A nuclear rotor with two frozen quasiparticles at spin 11: bounds from sums of squares

A rigid core with rotational constants a_k = 4, 3, 12 carries a fixed angular momentum j = (9/2, 0, 9/2). Its energy is Σ a_k (S_k − j_k)², less the constant 324. On the 23 states of S = 11, with [S_x, S_y] = iS_z,
H = 4 S_x² + 3 S_y² + 12 S_z² − 36 S_x − 108 S_z.
Bound the lowest eigenvalue E.

Bounds are rounded outwards (lower ones down, upper ones up). Gaps and percentages come from the printed numbers, unless stated otherwise.

A coherent state along the unit vector n has ⟨S_x²⟩ = 115.5 n_x² + 5.5, so ⟨H⟩ = 462 n_x² + 346.5 n_y² + 1386 n_z² − 396 n_x − 1188 n_z + 104.5. At n = (√0.7399, 0, 0.51), E ≤ −139.6. At the unrounded minimum the curvatures of ⟨H⟩/S are 20.98 and 165.5, so harmonic fluctuations would lower its −139.70 by (√165.5 − √20.98)²/4, to −156.86 (uncertified). With m the projection on the unrounded best n, the states m = 10 and 9 lie 93.3 and 186 above m = 11, and |⟨11|H|9⟩| ≈ 52.3. Mixing m ≥ 9 gives E ≤ −153.73, m ≥ 7 gives E ≤ −156.53, m ≥ 3 gives E ≤ −157.48 and m ≥ −5 gives E ≤ −157.52.

Berezin–Lieb. H is an integral over coherent-state projectors, which resolve the identity, of a function found by S_x → 12 n_x and S_x² → 12·12.5 n_x² − 6. So E is at least that function's minimum on the sphere. The function is 600 n_x² + 450 n_y² + 1800 n_z² − 432 n_x − 1296 n_z − 114. Adding −360 (n² − 1) and completing squares, E ≥ −114 + 360 − 216²/240 − 648²/1440 ≥ −240.0.

Real squares. Adding −2.2 times the Casimir S_x² + S_y² + S_z² = 132 gives H − 290.4 = 1.8 S_x² + 0.8 S_y² + 9.8 S_z² − 36 S_x − 108 S_z. Completing each square, E ≥ 290.4 − 18²/1.8 − 54²/9.8 ≥ −187.2. Equality would need the sharp values S_x = 10, S_y = 0 and S_z ≈ 5.51, against ΔS_y ΔS_z ≥ |⟨S_x⟩|/2 = 5.

Complex squares are positive too, and bring in the commutators:
A = 1.8 S_x + 0.3 iS_y − 16.65, A†A = 3.24 S_x² + 0.09 S_y² − 59.94 S_x − 0.54 S_z + 277.2225,
B = 9.8 S_z − 2.7 iS_y − 53.85, B†B = 7.29 S_y² + 96.04 S_z² − 26.46 S_x − 1055.46 S_z + 2899.8225.
With −2.2 times the Casimir,
H − 290.4 = 1.8 S_x² + 0.8 S_y² + 9.8 S_z² − 36 S_x − 108 S_z = A†A/1.8 + B†B/9.8 + r S_y² − 16.65²/1.8 − 53.85²/9.8,
where r = 0.8 − 0.3²/1.8 − 2.7²/9.8 ≈ 0.0061 > 0. So E ≥ 290.4 − 16.65²/1.8 − 53.85²/9.8 ≥ −159.52.

Diagonalization gives E ≤ −157.5210, which is about 17.8 below the best coherent state's −139.70. Gaps are shares of that 17.8. The ground state's unrounded moments give ⟨A†A/1.8⟩ ≈ 1.4, ⟨B†B/9.8⟩ ≈ 0.48 and ⟨r S_y²⟩ ≈ 0.087. The harmonic estimate is too high by 3.7%. The best sums of squares of polynomials of degree d in the spin give these bounds, beside the (uncertified) moments of their dual solutions. Each row has its own certificate, which isn't printed, so d = 1 can beat the rounded squares above.
d | operators | E ≥ | gap | ⟨S_x²⟩ | ⟨S_y²⟩ | ⟨S_z²⟩ | ⟨S_x⟩ | ⟨S_z⟩ | time
1 | 4 | −159.3925 | 11% | 84.25 | 16.39 | 31.37 | 9.15 | 5.49 | 20 ms
2 | 9 | −157.5212 | 0.0011% | 86.05 | 14.26 | 31.68 | 9.21 | 5.49 | 60 ms
exact | – | −157.5211 | – | 86.05 | 14.26 | 31.68 | 9.21 | 5.49 | –

For other spins, with the linear terms multiplied by S/11, the energy, that scale and each method's gap are below. The row S = 11 uses the figures above, and the others unrounded ones.
S | E ≤ | scale | Berezin–Lieb | real squares | d = 1 | d = 2
5/2 | 1.8 | 3.17 | 701% | 218% | 48% | 0.17%
11/2 | −25.6 | 8.28 | 526% | 181% | 21% | ≤0.01%
11 | −157.5 | 17.8 | 463% | 167% | 11% | 0.0011%
22 | −737.9 | 37.0 | 433% | 160% | 5.3% | ≤0.01%
44 | −3164.6 | 75.5 | 417% | 155% | 2.7% | ≤0.01%